A moment hierarchy for spins 1 on a 23-site fragment of the simple cubic lattice

All 23 sites have spin s = 1. H = Σ J Sᵢ·Sⱼ over 42 bonds:
J = 1 on 1–2, 1–3, 1–8, 2–4, 2–9, 3–4, 3–11, 4–5, 4–6, 4–12, 5–7, 5–13, 6–7, 6–15, 7–16, 8–9, 8–11, 9–10, 9–12, 9–17, 10–13, 10–18, 11–12, 11–14, 11–19, 12–13, 12–15, 12–20, 13–16, 13–21, 14–15, 14–22, 15–16, 15–23, 17–18, 17–20, 18–21, 19–20, 19–22, 20–21, 20–23, 22–23
It has 9.4×10¹⁰ states and 24 site symmetries. Enclose its ground-state energy E₀.

Bounds are rounded outwards (lower ones down, upper ones up). Gaps and percentages come from the printed bounds.

Luttinger–Tisza. As a matrix, J + diag(μ) ⪰ 0 for μ = 3 on {1,2,3,5,6,7,8,10,14,16,17,18,19,21,22,23}, 5 on {4,9,11,13,15,20} and 6 on {12}. Then H + ½Σ μSᵢ² is a sum of squares, and E₀ ≥ −½Σ μ s(s+1) = −½(16×3×2 + 6×5×2 + 6×2) ≥ −84.000. With s² instead, unentangled states have ⟨H⟩ ≥ −42.000.

Or split H into solvable pieces and their symmetry images, and add up the minima. S(A) sums the spins on the sites A:
  S₄·S(2,3,5,6,12) ≥ −1×(5 + 1) = −6 [6 images]
  S₁·S(2,3,8) ≥ −1×(3 + 1) = −4; likewise S₇·S(5,6,16), S₁₈·S(10,17,21) and S₂₂·S(14,19,23)
So E₀ ≥ −6×6 − 4×4 = −52. Luttinger–Tisza's optimum would make S₄·S(2,3,5,6,12) ≈ −10.0, below its minimum.

Matrix-product states of spin 3 keeping 10, 30, 100 and 300 multiplets (44 s) certify E₀ ≤ −48.762, −49.559, −49.739 and −49.756. From below, minimize ⟨H⟩ over moments that obey ⟨O†O⟩ ≥ 0 for O in a growing span of operators, and two commutator conditions that any ground state meets. Quadratics are Sᵢ·Sⱼ, Sᵢ×Sⱼ and the symmetric traceless tensors SᵢᵃSⱼᵇ (also with i = j). Gaps are relative to the best trial energy, −49.756:
  the identity and the 23 spins, which is Luttinger–Tisza with the best μ (20 moments, <0.1 s): E₀ ≥ −84.000, gap 69%
  + quadratics on the 42 bonds (197 moments, 0.2 s): E₀ ≥ −51.587, gap 3.7%
  + quadratics on 117 pairs within distance 2 (831 moments, 2 s): E₀ ≥ −50.270, gap 1.0%
  + quadratics on all 253 pairs (1524 moments, 12 s): E₀ ≥ −50.010, gap 0.51%
  + ⟨[H, Sᵢ·Sⱼ×Sₖ]⟩ = 0 (1524 moments, 12 s): E₀ ≥ −50.007, gap 0.50%
  + ⟨[O†, [H, O]]⟩ ≥ 0 (1524 moments, 32 s): E₀ ≥ −49.975, gap 0.44%
So −2.1729 ≤ E₀/23 ≤ −2.1633. Entanglement gains at least −42 + 49.756 = 7.756, and the enclosure's width, 0.219, is 2.8% of that.

The quadratics gain 33.99 in reaching −50.010. That bound falls to −52.462 (7% of the gain lost) without Sᵢ·Sⱼ, falls to −61.595 (34% of the gain lost) without Sᵢ×Sⱼ and barely changes without the tensors.

Uncertified mean ⟨Sᵢ·Sⱼ⟩ in the last relaxation (trial state in brackets), for 132 of the 253 pairs:
  distance 1: −1.294 (−1.286) on 12 pairs like 1–2, −1.164 (−1.160) on 24 pairs like 2–4, −1.085 (−1.083) on 6 pairs like 4–12
  distance 2: 0.893 (0.899) on 12 pairs like 1–4, 0.963 (0.964) on 12 pairs like 2–3, 0.859 (0.866) on 12 pairs like 2–5, 0.855 (0.863) on 12 pairs like 2–6
  distance 3: −0.782 (−0.804) on 24 pairs like 1–5
  distance 4: 0.697 (0.727) on 6 pairs like 1–7
  distance 5: −0.735 (−0.766) on 12 pairs like 1–16
The pieces' gap of 4.5% arises as the trial state's unrounded correlations give S₄·S(2,3,5,6,12) ≈ −5.72 against −6 and S₁·S(2,3,8) ≈ −3.86 against −4.

With ⟨H⟩ at most the trial energy, quadratics and commutators certify that in any ground state ⟨Sᵢ·Sⱼ⟩, averaged over the 6 pairs like 4–12, is in [−1.108, −1.026], below the unentangled limit −1. Likewise 11.1 ≤ S(S+1) ≤ 13.9, so the total spin is 3. As no loop is frustrated, Lieb–Mattis agrees.